Pairing of 9 active spin-½ fermions in momentum shells of a periodic square: quasi-spin bounds

The model keeps five levels at ε = 0, 1, 2, 4, 5 (in model units), with room for 1, 4, 4, 4, 8 time-reversed pairs. Of the 9 spin-½ fermions, one in level 2 stays unpaired (seniority 1), and its fixed energy 1 is left out. With p_j pairs in level j, and S₊ = Σ S_j₊ creating a pair in any state,
H = 2 p₂ + 4 p₃ + 8 p₄ + 10 p₅ − G S₊S₋, G = 0.15.
Bound the lowest energy E in this sector.

Bounds are rounded outwards (lower ones down, upper ones up), and the terms that go into them to the safe side. Gaps come from the printed numbers, unless stated otherwise.

Blocking leaves Ω = 1, 3, 4, 4, 8 places for 4 pairs. The levels are quasi-spins 1/2, 3/2, 2, 2, 4, with S_j₊S_j₋ = p_j(Ω_j − p_j + 1). The Fermi sea p = (1, 3, 0, 0, 0) gives E ≤ 6 − 0.15·(1·1 + 3·1) = 5.4. The total quasi-spin is ≤ 10, so its Casimir gives S₊S₋ ≤ 4·17 = 68 and E ≥ 6 − 0.15·68 = −4.2. The state φ that attains 68 fills each level to 1/5, and has energy (1/5)·134 − 10.2 ≤ 16.600.

Schur complement. The state φ draws 4 of 20 places without replacement, so its energy variance is (4·16/19)·[1132/20 − (134/20)²] ≤ 39.4443. Orthogonal to φ the quasi-spin is ≤ 9, so S₊S₋ ≤ 3·16 and H ≥ 6 − 0.15·48 = −1.2. The lower root of (16.6 − E)(−1.2 − E) = 39.4443 gives E ≥ −3.193.

Pair vibrations (RPA). Close the lowest level, with one pair and energy 0. Let b = S_j₋/√Ω_j above and S_j₊/√Ω_j below. Then b†b is at most the number of excitations and [b, b†] ≤ 1, so Bogoliubov's sum of squares for true bosons, if stable, still bounds H from below. The modes solve
1/z + 3/(2 − z) + 4/(4 − z) + 4/(8 − z) + 8/(10 − z) = 1/0.15.
At z = 0.9473 the left side is at most 1.05564 + 2.84982 + 1.31032 + 0.56716 + 0.88372 < 1/0.15, so this chemical potential is stable, and the root below that is ≤ 0.4456. Its shift from the closed level gives the zero-point energy, and the three extra pairs count at the chemical potential, so E ≥ 0 + 3·0.9473 − (0.4456 − 0) ≥ 2.396.

Two-level pieces. Write H as a sum of four pieces, each with one step of the spectrum and a share of G, so that E is at least the sum of their minima. With q pairs above level k, a piece is tridiagonal in q, for two quasi-spins that Perron–Frobenius makes maximal.
k | piece | quasi-spins | q | lowest ≥
1 | 2 q − 0.0015 S₊S₋ | 1/2, 19/2 | 3 to 4 | 5.9219
2 | 2 q − 0.072 S₊S₋ | 2, 8 | 0 to 4 | −0.7803
3 | 4 q − 0.075 S₊S₋ | 4, 6 | 0 to 4 | −1.9047
4 | 2 q − 0.0015 S₊S₋ | 6, 4 | 0 to 4 | −0.0544
Piece 1 has diagonal (5.922, 7.904) and off-diagonal −0.0015·(8). Shifted by −5.9219, its pivots are 0.000100, 0.54 > 0.
Piece 2 has diagonal (−0.288, 0.416, 1.408, 2.688, 4.256) and off-diagonal −0.072·(8, √180, √252, √208). Shifted by 0.7803, its pivots are 0.492, 0.522, 0.402, 0.218, 0.10 > 0.
Piece 3 has diagonal (−1.5, 1.75, 5.3, 9.15, 13.3) and off-diagonal −0.075·(√240, √396, √420, √288). Shifted by 1.9047, its pivots are 0.405, 0.319, 0.220, 0.299, 9.8 > 0.
Summing all four, E ≥ 3.182.

Barta. No off-diagonal element of H is positive, so E is at least the least local energy Hψ/ψ of any ψ > 0. With the amplitude Π x_j^p_j on each placement of the 4 pairs, Hψ/ψ = Σ 2ε_j p_j − G[4 + (Σ p_j/x_j)(Σ (Ω_j − p_j) x_j)]. For x = 1, 0.704, 0.216, 0.101, 0.0794, the five lowest of the 54 fillings p and the highest are
(0, 0, 4, 0, 0): 16 − 0.15·(4 + 18.5186·4.1512) ≥ 3.868
(1, 0, 3, 0, 0): 12 − 0.15·(4 + 14.8889·3.3672) ≥ 3.879
(1, 3, 0, 0, 0): 6 − 0.15·(4 + 5.2614·1.9032) ≥ 3.897
(0, 0, 0, 0, 4): 40 − 0.15·(4 + 50.3779·4.6976) ≥ 3.901
(0, 0, 0, 1, 3): 38 − 0.15·(4 + 47.6844·4.676) ≥ 3.954
(0, 2, 0, 0, 2): 24 − 0.15·(4 + 28.0299·3.4484) ≥ 8.901
So E ≥ 3.868.

The projected BCS state (S₁₊ + 0.5 S₂₊ + 0.1 S₃₊ + 0.036 S₄₊ + 0.027 S₅₊)⁴|blocked⟩/4! has a squared norm of about 0.0270, the t⁴ coefficient of (1 + t) (1 + 0.25 t)³ (1 + 0.01 t)⁴ (1 + 0.001296 t)⁴ (1 + 0.000729 t)⁸. It has ⟨p⟩ ≈ 0.963, 2.58, 0.359, 0.0482, 0.0544 and, from unrounded values, Σ 2ε_j⟨p_j⟩ ≤ 7.51771 and ⟨S₊S₋⟩ ≥ 18.83104, so E ≤ 7.51771 − 0.15·18.83104 ≤ 4.6931. Barta's least and greatest local energies Hψ/ψ for a converged ψ > 0 (54 components, 10 ms) give 4.6607 ≤ E ≤ 4.6608, with ⟨p⟩ ≈ 0.960, 2.55, 0.386, 0.0482, 0.0545. That upper bound is a gain of 0.7392 on the sea, of which this projected state misses 4.4%.

The column G = 0.15 gives the gap from each lower bound above to 4.6608, as a share of that gain. The other two use their own gains, and retuned, unrounded bounds.
method | G = 0.0375 | G = 0.15 | G = 0.6 | time
Casimir | 10786% | 1199% | 82% | <1 ms
Schur | 15570% | 1062% | 41% | <1 ms
bosons | 3.6% | 306% | 38% | 0.1 s
two-level pieces | 214% | 200% | 8.5% | 60 ms
Barta | 248% | 107% | 3.3% | 80 ms